22 free fermions in a polyomino of 14 squares

· A B · · ·
C D E F · ·
· G H I J K
L M N · · ·

A to N are unit squares. Spinless fermions fill the lowest 22 levels λₙ of the continuum −∇² in their union, which has hard walls. Bound each level and the total energy. Which level is sin πx sin πy?

Bounds are rounded outwards (lower ones down, upper ones up). Gaps and percentages come from the printed bounds.

With area 14, the Li–Yau bound on the sum is 2π×22²/14 ≥ 217.2. Cutting the region into rectangles, and freeing each side that isn't entirely wall, lowers every level. A rectangle's levels are π² times the sum of (half-waves/length)² along x and y:

piece | size | hard on | levels/π²
ABDEGHMN | 2×4 | bottom, top | 0 + (1/4)² = 1/16; 0 + (1/2)² = 1/4; (1/2)² + (1/4)² = 5/16; (1/2)² + (1/2)² = 1/2; 0 + (3/4)² = 9/16; (1/2)² + (3/4)² = 13/16; 0 + 1 = 1; 1 + (1/4)² = 17/16; (1/2)² + 1 = 5/4; 1 + (1/2)² = 5/4; 0 + (5/4)² = 25/16; 1 + (3/4)² = 25/16; (1/2)² + (5/4)² = 29/16; 1 + 1 = 2; too high: 0 + (3/2)² = 9/4
C, L | 1×1 | left, bottom, top | (1/2)² + 1 = 5/4; too high: (3/2)² + 1 = 13/4
FI | 1×2 | bottom, top | 0 + (1/2)² = 1/4; 0 + 1 = 1; 1 + (1/2)² = 5/4; 1 + 1 = 2; too high: 0 + (3/2)² = 9/4
JK | 2×1 | right, bottom, top | (1/4)² + 1 = 17/16; (3/4)² + 1 = 25/16; too high: (5/4)² + 1 = 41/16

Hard partitions raise every level:

piece | size | levels/π²
ABDEGHMN | 2×4 | (1/2)² + (1/4)² = 5/16; (1/2)² + (1/2)² = 1/2; (1/2)² + (3/4)² = 13/16; 1 + (1/4)² = 17/16; (1/2)² + 1 = 5/4; 1 + (1/2)² = 5/4; 1 + (3/4)² = 25/16; (1/2)² + (5/4)² = 29/16; 1 + 1 = 2; (3/2)² + (1/4)² = 37/16; (1/2)² + (3/2)² = 5/2; (3/2)² + (1/2)² = 5/2; 1 + (5/4)² = 41/16; (3/2)² + (3/4)² = 45/16; 1 + (3/2)² = 13/4; (3/2)² + 1 = 13/4; too high: (1/2)² + (7/4)² = 53/16
C, F, L | 1×1 | 1 + 1 = 2; too high: 1 + 2² = 5
IJK | 3×1 | (1/3)² + 1 = 10/9; (2/3)² + 1 = 13/9; 1 + 1 = 2; (4/3)² + 1 = 25/9; too high: (5/3)² + 1 = 34/9

Crouzeix–Raviart levels μₙ on triangles of diameter at most h give 1/λₙ ≤ 1/μₙ + (0.1893h)² (Liu). This proves λ₂₄ ≥ 28.6, which lets the Lehmann–Goerisch method turn 23 piecewise polynomial Ritz functions into lower bounds. Level by level, there are four lower bounds and two upper ones:

n | ≥ cut | ≥ enclosing 6×4 box | ≥ Liu | ≥ Lehmann | ≤ Ritz | ≤ partitioned
1 | 0.61 | 0.89 | 2.15 | 2.16393 | 2.16395 | 3.09
2 | 2.46 | 1.71 | 4.46 | 4.49103 | 4.49105 | 4.94
3 | 2.46 | 2.74 | 5.25 | 5.28565 | 5.28567 | 8.02
4 | 3.08 | 3.08 | 7.70 | 7.74090 | 7.74092 | 10.49
5 | 4.93 | 3.56 | 8.92 | 9.00549 | 9.00553 | 10.97
6 | 5.55 | 4.93 | 9.64 | 9.72329 | 9.72333 | 12.34
7 | 8.01 | 5.00 | 11.06 | 11.13449 | 11.13452 | 12.34
8 | 9.86 | 5.82 | 11.86 | 11.93206 | 11.93208 | 14.26
9 | 9.86 | 6.64 | 12.55 | 12.64626 | 12.64629 | 15.43
10 | 10.48 | 6.85 | 13.65 | 13.74251 | 13.74254 | 17.89
11 | 10.48 | 7.47 | 14.46 | 14.57333 | 14.57336 | 19.74
12 | 12.33 | 8.01 | 16.11 | 16.21956 | 16.21959 | 19.74
13 | 12.33 | 9.32 | 16.60 | 16.72368 | 16.72371 | 19.74
14 | 12.33 | 9.93 | 17.40 | 17.55156 | 17.55160 | 19.74
15 | 12.33 | 10.14 | 19.08 | 19.26926 | 19.26932 | 19.74
16 | 12.33 | 10.48 | 19.60 | 19.73920 | 19.73921 | 22.83
17 | 15.42 | 10.96 | 21.83 | 22.06031 | 22.06045 | 24.68
18 | 15.42 | 12.33 | 22.09 | 22.33756 | 22.33772 | 24.68
19 | 15.42 | 12.33 | 23.98 | 24.28127 | 24.28154 | 25.30
20 | 17.88 | 12.40 | 24.22 | 24.50413 | 24.50443 | 27.42
21 | 19.73 | 14.05 | 25.76 | 26.07256 | 26.07338 | 27.76
22 | 19.73 | 14.25 | 26.50 | 26.80952 | 26.81069 | 32.08

Below, bracketing sums the cut and partitioned columns, and the finer Liu row and the last row sum theirs. The other rows are separate runs. Rows with a polynomial degree use Lehmann–Goerisch and Ritz, on meshes that are plain or graded towards the re-entrant corners. Liu's totals are compared with the last upper bound.

method | size | total ≥ | total ≤ | gap/upper | time
bracketing | 5 and 5 pieces | 233 | 394 | 41% | –
Liu, h = 0.35 | 628 edges | 299.2 | – | 11% | 0.1 s
Liu, h = 0.088 | 10576 edges | 334.8 | – | 0.95% | 2.0 s
degree 2 | 181 functions | no bound, as Ritz value 23 is 29.31 | 352.3 | – | 10 ms
degree 3 | 439 functions | 330.8 | 339.0 | 2.4% | 40 ms
degree 3, graded | 1051 functions | 335.6 | 338.4 | 0.83% | 80 ms
degree 5, graded | 4771 functions | 338.0075 | 338.0109 | 0.0010% | 0.5 s

The function sin πx sin πy vanishes on every grid line, so 2π² = 19.739… is an exact level. Only the enclosure of λ₁₆ contains it, so it is that level, and simple. It has 14 nodal domains, where Courant's theorem allows 16.